Grand potential of free fermions on the trillium lattice with two types of bond at T = 1

The infinite trillium lattice has sites A, B, C and D in each cell (r₁,r₂,r₃). With a bare letter meaning cell 0, the bonds of type 1 are the translates of A–B, A–B(0,1,0), A–C, A–C(0,0,−1), A–D(0,1,−1), A–D(1,1,−1), B–C(−1,0,0), B–D and C–D(1,0,0); those of type 2 are the translates of B–C, B–D(0,0,−1) and C–D(1,1,0). Spinless fermions hop with the one-particle matrix h, whose elements are −2 on type 1 and −1 on type 2, with site energies 1 on A and −1 on B, C, D measured from the chemical potential. With Boltzmann's constant 1, bound W = −1/4 − T ln 2 − Ω, where Ω is the grand potential per site.

Bounds are rounded outwards (lower ones down, upper ones up), and the gaps between them come from the printed numbers.

Over h's eigenvalues ε, Ω = ⟨ε⟩/2 − T⟨ln 2cosh(ε/2T)⟩. So W is the mean of g(x) = ln cosh((1/2)√x) over the spectrum of x = h². As a sum of T ln(1 + x/ν²) over Matsubara frequencies ν, g has derivatives of alternating sign. The absolute entries of h map the site weights (5, 4, 4, 4) to (53, 48, 48, 48), at most 12 times as much, so x ≤ 144.

Summing the squares in a row of hᵏ gives the diagonal of h²ᵏ.
At A, h²: 6×2² + 1² = 25; h⁴: 25² + 18×4² + 12×2² = 961; h⁶: 6×80² + 6×28² + 6×20² + 12×16² + 18×12² + 12×8² + 12×4² + 6×2² + 1² = 52153.
At B, C and D, h²: 4×2² + 3×1² = 19; h⁴: 19² + 2×8² + 2×6² + 12×4² + 12×2² + 2×1² = 803; h⁶: 2×82² + 2×80² + 71² + 2×42² + 4×30² + 2×28² + 8×22² + 2×20² + 6×16² + 10×12² + 2×11² + 18×8² + 8×6² + 4×4² + 6×2² + 2×1² = 49405.

For k = 0, 1, …, the moments mₖ = ⟨xᵏ⟩ begin 1, 41/2, 1685/2, 50092, 7445933/2, 315616993, 28905469330. The means of (144 − x)xᵏ begin 247/2, 4219/2, 71228, 6980563/2, 220490183, 16543377662.

A Gauss, Radau or Lobatto rule replaces the spectrum by a few weighted nodes with the same moments up to order K, fixing none, one or both ends of x's range as nodes. The others are the roots of a polynomial that is orthogonal under the weight which vanishes at those ends. The rule integrates a Hermite interpolant of g, whose remainder has one sign, so rules with a node at 0 give lower bounds and the others upper bounds.
K = 1: Lobatto gives (247/288) g(0) + (41/288) g(144), so W ≥ 0.755.
   Gauss gives g(41/2), so W ≤ 1.582.
K = 2: Radau gives 0.5012 g(0) + 0.4988 g(1685/41), so W ≥ 1.253.
   Radau gives 0.9731 g(4219/247) + 0.02694 g(144) ≈ 1.352 + 0.143, so W ≤ 1.495.
K = 3: Lobatto gives 0.4238 g(0) + 0.5667 g(33.77) + 0.009469 g(144) ≈ 0 + 1.255 + 0.050, so W ≥ 1.305.
   Gauss, from the roots of 563x² − 43761x + 422773, gives 0.83318 g(11.305) + 0.16682 g(66.423) ≈ 0.852 + 0.564, so W ≤ 1.416.
K = 4: Radau, from the roots of 422773x² − 45491071x + 836521083, gives 0.31098 g(0) + 0.61827 g(23.54) + 0.070749 g(84.06) ≈ 0 + 1.076 + 0.275, so W ≥ 1.351.
   Radau, from the roots of x² − 64.60x + 526.7, gives 0.7669 g(9.571) + 0.2293 g(55.03) + 0.003753 g(144) ≈ 0.689 + 0.692 + 0.020, so W ≤ 1.401.

Gaps are relative to the last row's midpoint, W ≈ 1.38, and some odd K are skipped.
K | W ≥ | W ≤ | gap/W
5 | 1.359 | 1.384 | 1.8%
6 | 1.369 | 1.381 | 0.87%
7 | 1.3722 | 1.3782 | 0.43%
8 | 1.3749 | 1.3776 | 0.20%
10 | 1.37600 | 1.37670 | 0.051%
12 | 1.37625 | 1.37645 | 0.014%
14 | 1.376323 | 1.376379 | 0.0041%
These rules and 14 exact moments took 0.8 s. The high-temperature series begins with about 2.5625 − 4.3880 + 17.393 − 98.106 ≈ −82.54, with growing terms. Over a range of T, K = 8 gives:
T | W ≥ | W ≤
4 | 0.584808 | 0.584809
2 | 0.977286 | 0.977321
1 | 1.3749 | 1.3776
1/2 | 1.651 | 1.671
1/4 | 1.800 | 1.841

Now reverse the hopping's sign on the A–D(1,1,−1) bonds.
At A, h²: 6×2² + 1² = 25; h⁴: 25² + 18×4² + 12×2² = 961; h⁶: 4×80² + 2×76² + 28² + 2×20² + 17² + 7×16² + 13×12² + 14×8² + 24×4² + 6×2² = 43993.
At B, h²: 4×2² + 3×1² = 19; h⁴: 19² + 2×8² + 2×6² + 12×4² + 12×2² + 2×1² = 803; h⁶: 2×82² + 2×80² + 71² + 2×42² + 30² + 3×22² + 20² + 3×16² + 4×14² + 6×12² + 20×8² + 8×6² + 9×4² + 2×3² + 10×2² + 2×1² = 41757.
At C, h²: 4×2² + 3×1² = 19; h⁴: 19² + 2×8² + 6² + 12×4² + 13×2² + 2×1² = 771; h⁶: 2×82² + 80² + 76² + 55² + 42² + 34² + 30² + 4×22² + 4×16² + 2×14² + 8×12² + 11² + 20×8² + 11×6² + 10×4² + 3² + 8×2² + 2×1² = 38973.
At D, h²: 4×2² + 3×1² = 19; h⁴: 19² + 2×8² + 6² + 12×4² + 13×2² + 2×1² = 771; h⁶: 2×82² + 80² + 76² + 55² + 42² + 34² + 28² + 22² + 20² + 2×16² + 6×14² + 7×12² + 11² + 18×8² + 9×6² + 9×4² + 3² + 10×2² + 2×1² = 37725.
The moments become 1, 41/2, 1653/2, 40612, 4491181/2, 135383113, …, first differing at m₂. With the same K for both models, it takes K = 5 to prove that this raises Ω, by W ≤ 1.344 against the old bound, W ≥ 1.359.